A massless particle in a shifted logarithmic potential in one dimension: local-energy bounds for a nonlocal operator

In the continuum in one dimension (ħ = c = 1), H = |p| + V(r), where |p| = √(−∇²), r = |x| and V = 0.5 ln(1 + r). Bound the lowest level E for even parity and odd parity. Gaps are relative to the kinetic energy.

Bounds are rounded outwards (lower ones down, upper ones up). Gaps come from the printed numbers.

Dividing out x turns the odd sector into the radial problem in D = 3 dimensions, and the even one has D = 1. The kernel of |p| is negative off the diagonal, so Barta's inequality survives: E ≥ inf L, with L = V + (|p|ψ)/ψ, for any positive ψ. Take ψ = z^h Q(z), with z = a²/(a² + r²), h = (D + 1)/2 and a polynomial Q. Since z^h is the Poisson kernel, |p| acts on it by a derivative in a, and further derivatives give |p|z^(h+j) = z^h Tⱼ(z)/a, with T₀ = 2hz − 1 and Tⱼ₊₁ = Tⱼ + [Tⱼ/2 − (1 − z)(hTⱼ + zTⱼ′)]/(h + j). For each number of terms, a is chosen anew and linear programs choose Q, which is rounded to integers, and interval arithmetic proves each infimum. The tables show L at a few radii, the Ritz upper bound from the same functions, and the gap between the two bounds.

For even parity, D = 1, and the recursion starts with T₀ = −1 + 2z, T₁ = −1/2 − 2z + 4z², T₂ = −3/8 − 3z/4 − 3z² + 6z³ and T₃ = −5/16 − z/2 − z² − 4z³ + 8z⁴.
- a = 2 and Q = 1 give L = V + (−1 + 2z)/2 ≥ 0.497, tightest at r ≈ 0 and 3.4. This ψ has ⟨|p|⟩ = 1/4 and ⟨V⟩ ≈ 0.34800.
- a = 1.5 and Q = 52 − 53z + 26z² give L = V + (−141 + 762z − 1160z² + 624z³)/(6Q) ≥ 0.566, tightest at r ≈ 0 and 0.85.
- a = 1.2 and Q = 273 − 655z + 1081z² − 1024z³ + 485z⁴ − 79z⁵ give L ≥ 0.583, tightest at r ≈ 0.53, 1.3 and 3.3.
- With two or four terms the search removed under 15% of the error, so no bound is listed.
terms | L(0.2) | L(0.6) | L(1.2) | L(2.5) | L(6) | lower | upper | gap | lower bound's time
1 | 0.581 | 0.652 | 0.630 | 0.517 | 0.573 | 0.497 | 0.5980 | 43% | 8 ms
3 | 0.622 | 0.584 | 0.586 | 0.589 | 0.632 | 0.566 | 0.5965 | 13% | 0.2 s
6 | 0.619 | 0.584 | 0.584 | 0.590 | 0.647 | 0.583 | 0.5963 | 5.7% | 0.3 s
With up to eight terms Ritz reaches 0.5960, which leaves a gap of 5.6% of the kinetic energy, itself about 0.233.

For odd parity, D = 3, and the recursion starts with T₀ = −1 + 4z, T₁ = −1/4 − 2z + 6z², T₂ = −1/8 − z/2 − 3z² + 8z³ and T₃ = −5/64 − z/4 − 3z²/4 − 4z³ + 10z⁴.
- a = 3 and Q = 1 give L = V + (−1 + 4z)/3 ≥ 0.9, tightest at r ≈ 6.0. This ψ has ⟨|p|⟩ = 1/2 and ⟨V⟩ ≈ 0.59268.
- a = 3 and Q = 5 − z give L = V + (−19 + 88z − 24z²)/(12Q) ≥ 0.93, tightest at r ≈ 0 and 6.0.
- a = 3 and Q = 13 − 19z + 11z² give L = V + (−77 + 676z − 1176z² + 704z³)/(24Q) ≥ 1.044, tightest at r ≈ 2.1 and 6.1.
- a = 2.5 and Q = 145 − 492z + 917z² − 953z³ + 506z⁴ − 101z⁵ give L ≥ 1.0604, tightest at r ≈ 2.8 and 5.8.
- With four terms the search removed under 15% of the error, so no bound is listed.
terms | L(0.6) | L(2) | L(4) | L(8) | L(20) | lower | upper | gap | lower bound's time
1 | 1.184 | 1.139 | 0.951 | 0.930 | 1.218 | 0.9 | 1.0927 | 53% | 6 ms
2 | 1.131 | 1.138 | 0.977 | 0.953 | 1.236 | 0.93 | 1.0716 | 39% | 0.2 s
3 | 1.184 | 1.046 | 1.062 | 1.059 | 1.315 | 1.044 | 1.0675 | 6.4% | 0.2 s
6 | 1.1229 | 1.0653 | 1.0646 | 1.0757 | 1.3268 | 1.0604 | 1.06738 | 1.9% | 0.4 s
With up to eight terms Ritz reaches 1.06713, which leaves a gap of 1.8% of the kinetic energy, itself about 0.365.

The step from even parity to odd parity is between 0.464 and 0.485.